A donor in a parabolic well and a perpendicular magnetic field

The confinement has ω_z = 0.1, and B = 1 lies along z. In effective atomic units and without spin, H = ½(p + A)² + 0.005z² − 1/r, with A = (−½y, ½x, 0). Enclose E, the lowest level with L_z = m = −1 and even parity under z → −z, in the 3D continuum.

Bounds, including intermediate ones, are rounded outwards (lower ones down, upper ones up), and each ε up to which W ≥ 0 is proved is rounded down. Gaps and percentages come from the printed numbers.

In this sector H = H₀ − 1/r with H₀ = ½p² + 0.125ρ² + 0.005z² − 0.5, where ρ² = x² + y². Its transverse frequency is 0.5. Its spectrum in the sector starts at E₀ = 2·0.5 + 0.5·0.1 − 0.5 = 0.55.

Dropping the harmonic terms leaves the Coulomb level n = 2, so E ≥ −1/8 − 0.5. By the diamagnetic inequality, 0.46(p + A)² − 1/r ≥ −0.5/0.92. The rest of H is at least 0.0541, so E ≥ −0.4894. The tangent 0.125ρ² ≥ 0.433 − 0.375/ρ² turns |m| = 1 into 0.5 and n into 1.5, so dropping the well in z, E ≥ −0.2893. Giving 0.21p² to the attraction puts its level n = 2 at −0.125/0.42. Then H₀ − 0.21p² starts at 1.05·√0.58 − 0.5 ≥ 0.2996. Together, E ≥ 0.0019. From above, the trial function r e^(−λr) with nℓ = 2p has ⟨H⟩ = 0.5λ² − 0.5λ − 0.5 + 0.7575/λ², and λ = 1.3 gives E ≤ 0.1433.

To prove E ≥ ε, show that H − ε has no negative eigenvalue. For a share t of the kinetic energy, write H − ε = [t(p² + λ²)/2 − 1/r] + W. The bracket is diagonal in the Sturmians, which are Coulomb functions with the common exponent λ and ⟨1/r⟩ = 1. Its entries are tλn − 1, with n = radial nodes + ℓ + 1, so only the first few are negative. If W ≥ 0, then W ≥ WP(PWP)⁻¹PW for any projector P (Aronszajn), and with P on a few Sturmians that leaves a finite matrix. For one function φ, with w = ⟨s, Wφ⟩ on each Sturmian s, the determinant changes sign, so that one negative eigenvalue is lifted, if ⟨φ, Wφ⟩ + Σw²/(tλn − 1) < 0. Sturmians left out of a table have w = 0.

Take t = 0.302, λ = 1.5 and ε = 0.035. Then H₀ − 0.151p² starts at 1.05·√0.698 − 0.5 ≥ 0.37723. That is at least ε + tλ²/2 = 0.37475, so W ≥ 0. For the single Sturmian φ with nℓ = 2p,
  Wφ = [2.094/r − 1.66 + 0.125ρ² + 0.005z²]φ.
The table has each operator's element between s and φ at λ = 1. By scaling, w is their sum with the weights −1.66/1.5 ≈ −1.10667, 0.125/1.5³ ≈ 0.0370370 and 0.005/1.5³ ≈ 0.00148148, plus 2.094 for s = φ.
s (nℓ) | overlap | ρ² | z² | w | tλn − 1 | w²/(tλn − 1)
2p | 2 | 12 | 3 | 0.3295 | −0.094 | −1.155
3p | −1 | −18 | −9/2 | 0.4333 | 0.359 | 0.5230
4p | 0 | 18√10/5 | 9√10/10 | 0.4259 | 0.812 | 0.2234
4f | 0 | −8√15/5 | 8√15/5 | −0.2203 | 0.812 | 0.05977
5p | 0 | −6√5/5 | −3√5/10 | −0.1004 | 1.265 | 0.007969
5f | 0 | 2√30/5 | −2√30/5 | 0.07790 | 1.265 | 0.004797
The last column and ⟨φ, Wφ⟩ = 0.3295 add up to −0.0066 < 0. That lifts the bracket's only negative entry, so E ≥ 0.035.

A mixture φ = Σ c·s does better, at t = 0.29, λ = 1.5 and ε = 0.043. Then H₀ − 0.145p² starts at 1.05·√0.71 − 0.5 ≥ 0.38474. That covers ε + tλ²/2 = 0.36925. With ⟨X⟩ for ⟨s, Xφ⟩ at λ = 1.5,
  w = ⟨s, Wφ⟩ = 1.065·n·c − 1.668⟨1⟩ + 0.125⟨ρ²⟩ + 0.005⟨z²⟩.
s (nℓ) | c | ⟨1⟩ | ⟨ρ²⟩ | ⟨z²⟩ | w | tλn − 1 | w²/(tλn − 1)
2p | 15 | 22.00 | 64.12 | 18.33 | 3.361 | −0.13 | −86.89
3p | −3 | −14.946 | −101.21 | −31.040 | 2.538 | 0.305 | 21.12
4p | −1 | 0.4956 | 59.83 | 22.22 | 2.503 | 0.74 | 8.466
4f | 1 | 2.667 | −21.28 | 47.95 | −2.609 | 0.74 | 9.198
5p | 0 | 1.414 | 1.271 | −4.814 | −2.224 | 1.175 | 4.210
5f | 0 | −0.9428 | −3.006 | −25.28 | 1.070 | 1.175 | 0.9744
6p | 0 | 0 | −15.20 | −1.859 | −1.909 | 1.61 | 2.264
6f | 0 | 0 | 11.69 | 1.644 | 1.469 | 1.61 | 1.340
6h | 0 | 0 | −9.503 | 9.503 | −1.140 | 1.61 | 0.8072
7p | 0 | 0 | 4.452 | 0.8064 | 0.5605 | 2.045 | 0.15
7f | 0 | 0 | −3.683 | 1.249 | −0.4541 | 2.045 | 0.10
7h | 0 | 0 | 2.743 | −2.743 | 0.3292 | 2.045 | 0.053
Here Σ cw = 37.69 and the last column sums to −38.21. Their total is negative, so E ≥ 0.043.

Now P takes all Sturmians with n ≤ N. The upper bound is Rayleigh–Ritz's in the same shells, with its own λ, and both are checked in interval arithmetic.
N | functions | λ | t | lower | upper | gap/binding | seconds, given λ
2 | 1 | 1.4 | 0.328 | 0.036 | 0.144 | 0.22 | 0.01
3 | 2 | 1.9 | 0.214 | 0.0426 | 0.093 | 0.10 | 0.01
4 | 4 | 1.5 | 0.2956 | 0.0485 | 0.0615 | 0.026 | 0.01
6 | 9 | 1.5 | 0.294 | 0.0508 | 0.0533 | 0.0050 | 0.01
8 | 16 | 2.5 | 0.1357 | 0.05199 | 0.05236 | 7.4e-4 | 0.02
11 | 30 | 2.5 | 0.1356 | 0.0521760 | 0.0521914 | 3.1e-5 | 0.02
15 | 56 | 2 | 0.1949 | 0.05218391 | 0.05218425 | 6.8e-7 | 0.03
The binding energy obeys 0.49781575 ≤ E₀ − E ≤ 0.49781609, and relative gaps use its lower end. The earlier lower bounds fall short of the best upper one by 136% (free atom), 109% (diamagnetic inequality), 69% (tangent), 10% (shared kinetic energy), 3.5% (one-function projection) and 1.8% (mixture). For a host like InP (mass 0.08, permittivity 12.5) the energy unit is 13.9 meV, so this level lies about 6.92 meV below E₀ at 9.63 T.

Keeping only the lowest angular momenta, at N = 11 and the same λ, with t searched afresh:
max ℓ | its weight in ψ at N = 15 (uncertified) | lower | upper
1 | 0.9572 | 0.0451 | 0.079
3 | 0.0400 | 0.05172 | 0.0551
5 | 0.0026 | 0.052122 | 0.05253
7 | 2.0e-4 | 0.052170 | 0.052225

At N = 11 and λ = 2.5, a small t leaves more Sturmians with tλn < 1, and a large t makes W ≥ 0 fail sooner:
t | 1/(tλ) | W ≥ 0 is proved up to ε = | lower
0.01 | 40.0 | 0.5134 | none found
0.03 | 13.3 | 0.4403 | none found
0.07 | 5.71 | 0.2938 | 0.052087
0.1356 | 2.95 | 0.0524 | 0.0521760
0.27 | 1.48 | −0.4467 | −0.447

The best Ritz function's moments (uncertified), with the first trial's in brackets, are ⟨1/r⟩ ≈ 0.564 (0.650), ⟨ρ²⟩ ≈ 3.27 (3.55) and ⟨z²⟩ ≈ 1.66 (0.888).

Other levels, bounded the same way:
sector | level | lower | upper | level − E ≥ | ≤
m = 0, even in z | 1 | −0.32751 | −0.32750 | −0.37970 | −0.37968
m = 0, odd in z | 1 | 0.27642 | 0.27643 | 0.22423 | 0.22425
m = −1, odd in z | 1 | 0.34241 | 0.34242 | 0.29022 | 0.29024

The sector's lowest level of H + gρ² is concave in g, and its slope is the mean ⟨ρ²⟩. So the chords between lower bounds at ±g and E ≤ 0.05218425 enclose that mean.
g | lower at g | lower at −g | mean ≥ | ≤
0.04 | 0.17505914 | −0.08935380 | 3.07 | 3.54
0.004 | 0.06517610 | 0.03901024 | 3.247 | 3.294
0.0004 | 0.05349130 | 0.05087473 | 3.2676 | 3.2738
The magnetic moment is −dE/dB = 0.5 − 0.25⟨ρ²⟩, so it lies between −0.3185 and −0.3169.